Bose–Hubbard model on the ruby lattice at filling 1

Each site of the infinite ruby lattice (the 3.4.6.4 tiling) holds any number of bosons, n = b†b. A site has 2 hexagon bonds and 2 triangle bonds.
H = −Σ_hexagon K_ij − Σ_triangle K_ij + Σ u_i, with K_ij = b_i†b_j + h.c. and u = (3/2)n(n − 1).
Bound e, the lowest energy per site at mean density ⟨n⟩ = 1.

Bounds and percentage ranges are rounded outwards (lower ends down, upper ends up). Gaps and other percentages come from the printed numbers.

Anderson's bound writes H as a sum of overlapping cluster Hamiltonians h, each at least its lowest level. A chemical potential handles the density: replacing u by v = u + 1.3n shifts e by 1.3. Each h conserves N = Σ n, so small N can be diagonalized (levels at or near the minimum are rounded down, to certified floors). For the tail of large N, h is bounded by a sum of one-site floors, since ±K_ij ≤ n_i + n_j.
A hexagon bond has h = −K₁₂ + ¼(v₁ + v₂). On |1, 1⟩, |2, 0⟩ (symmetrized) it is [0.65, −2; −2, 1.4]. For N = 0…4 the lowest levels are 0, −0.675, −1.0099, −0.987, −0.602. For whole n the floor is 0.375n² − 1.05n ≥ 0.7n − 2 on each end, so h ≥ 0.7N − 4, which is at least −0.5 from N = 5 on.
A triangle bond has the same h as a hexagon bond.
So e ≥ −1.3 − 1.0099 − 1.0099 ≥ −3.320.

For the star of bonds around a site, let h be 0.6u + 0.76n at the centre, plus the mean of 0.2u + 0.57n − K over its 2 hexagon neighbours, plus the mean of 0.2u + 0.57n − K over its 2 triangle neighbours. For N = 0…10 the lowest levels are 0, −0.505, −0.817, −1.006, −1.098, −1.1014, −1.021, −0.86, −0.621, −0.304, 0.09. For whole n the floor is 0.9n² − 2.14n ≥ 0.38n − 1.62 on the centre, 0.15n² − 0.365n ≥ 0.38n − 0.89 on each of 2 tips and 0.15n² − 0.365n ≥ 0.38n − 0.89 on each of 2 tips, so h ≥ 0.38N − 5.18, which is at least −1 from N = 11 on. The stars add up to H with u replaced by u + 1.9n, so e ≥ −1.9 − 1.1014 ≥ −3.002.

Trial states bound e from above. The best Gutzwiller product of one-site states that was found has probabilities P(0), P(1), … ≈ 0.282, 0.476, 0.205, 0.034, 0.003, <0.001, … with |⟨b⟩| = 0.97. From its unrounded amplitudes, on-site energy 0.976 and hopping −3.793 give e ≤ −2.817. Products of clusters of 2 sites, holding 1/6 of the hexagon bonds and 1/3 of the triangle bonds, give −2.825. Those of 3 sites, holding all the triangle bonds, give −2.839.

In the table, a cluster's bonds first have equal weights within a class, each with its share of its ends. Then each u, n and bond gets its own weight. The chemical potential is optimized for every entry. Sectors up to the listed N (lower for a row's smaller clusters) are certified one by one, on symmetric states, which hold the lowest level by Perron–Frobenius. A star's rim is the bonds among its tips. Gaps from the reweighted bounds to −2.839 are relative to T = 3.79, the size of the hopping energy in the cluster product.
clusters | sites | N ≤ | states in the largest sector | e ≥ (equal) | e ≥ (reweighted) | gap | seconds
bonds | 2, 2 | 24 | 13 | −3.320 | −3.320 | 13% | 0.1
triangles + hexagon bonds | 3, 2 | 8 | 10 | −3.228 | −3.213 | 9.9% | 0.05
4-rings | 4 | 10 | 76 | −3.062 | −3.062 | 5.9% | 0.04
stars | 5 | 13 | 756 | −3.005 | −3.002 | 4.3% | 0.3
stars with their rims | 5 | 13 | 756 | −3.012 | −3.002 | 4.3% | 0.3

Once averaged over the lattice's symmetries, a state has the same ⟨n⟩, ⟨u⟩ and ⟨K⟩ throughout each class, and reweighting exploits that. The optimum of the equally weighted stars has these uncertified averages:
part | averages | its best share of the class's u or K
α: 1 site of degree 4 | ⟨n⟩ = 1.00, ⟨u⟩ = 0.882 | 0.59
β: 2 sites of degree 1 | ⟨n⟩ = 1.00, ⟨u⟩ = 0.806 | 0.20
γ: 2 sites of degree 1 | ⟨n⟩ = 1.00, ⟨u⟩ = 0.806 | 0.21
2 hexagon bonds α–β | ⟨K⟩ = 1.92 | 1.00
2 triangle bonds α–γ | ⟨K⟩ = 1.92 | 1.00
After reweighting, ⟨u⟩ = 0.849 on sites, ⟨K⟩ = 1.92 on hexagon bonds and ⟨K⟩ = 1.92 on triangle bonds. Leaving the weights of n or of u unoptimized gives −3.002 or −3.005. With all weights free, also making equivalent sites agree on every P(n) up to n = 4 adds nothing visible. At the reweighted optimum (−3.002) the 5-site cluster has N = 5, and P(n) ≈ 0.256, 0.512, 0.207, 0.024, 0.001, <0.001, … on a site of degree 4, against 0.277, 0.483, 0.205, 0.033, 0.002, <0.001, … in the cluster product. Thus −3.002 ≤ e ≤ −2.839, and the Gutzwiller bound is too high by 0.58% to 4.9% of T.

With the hopping scaled by s, using reweighted stars:
s | e ≥ | Gutzwiller e ≤ | its largest |⟨b⟩|
1/4 | −0.315 | −0.201 | 0.80
1/2 | −1.129 | −0.983 | 0.93
3/4 | −2.049 | −1.880 | 0.96
5/4 | −3.970 | −3.773 | 0.98
3/2 | −4.948 | −4.740 | 0.99
2 | −6.917 | −6.695 | 0.99
As e is concave in s, the true hopping energy at s = 1 is at least (−6.917 + 2.839)/1 = −4.078 and at most (−2.839 + 1.129)/0.5 = −3.42.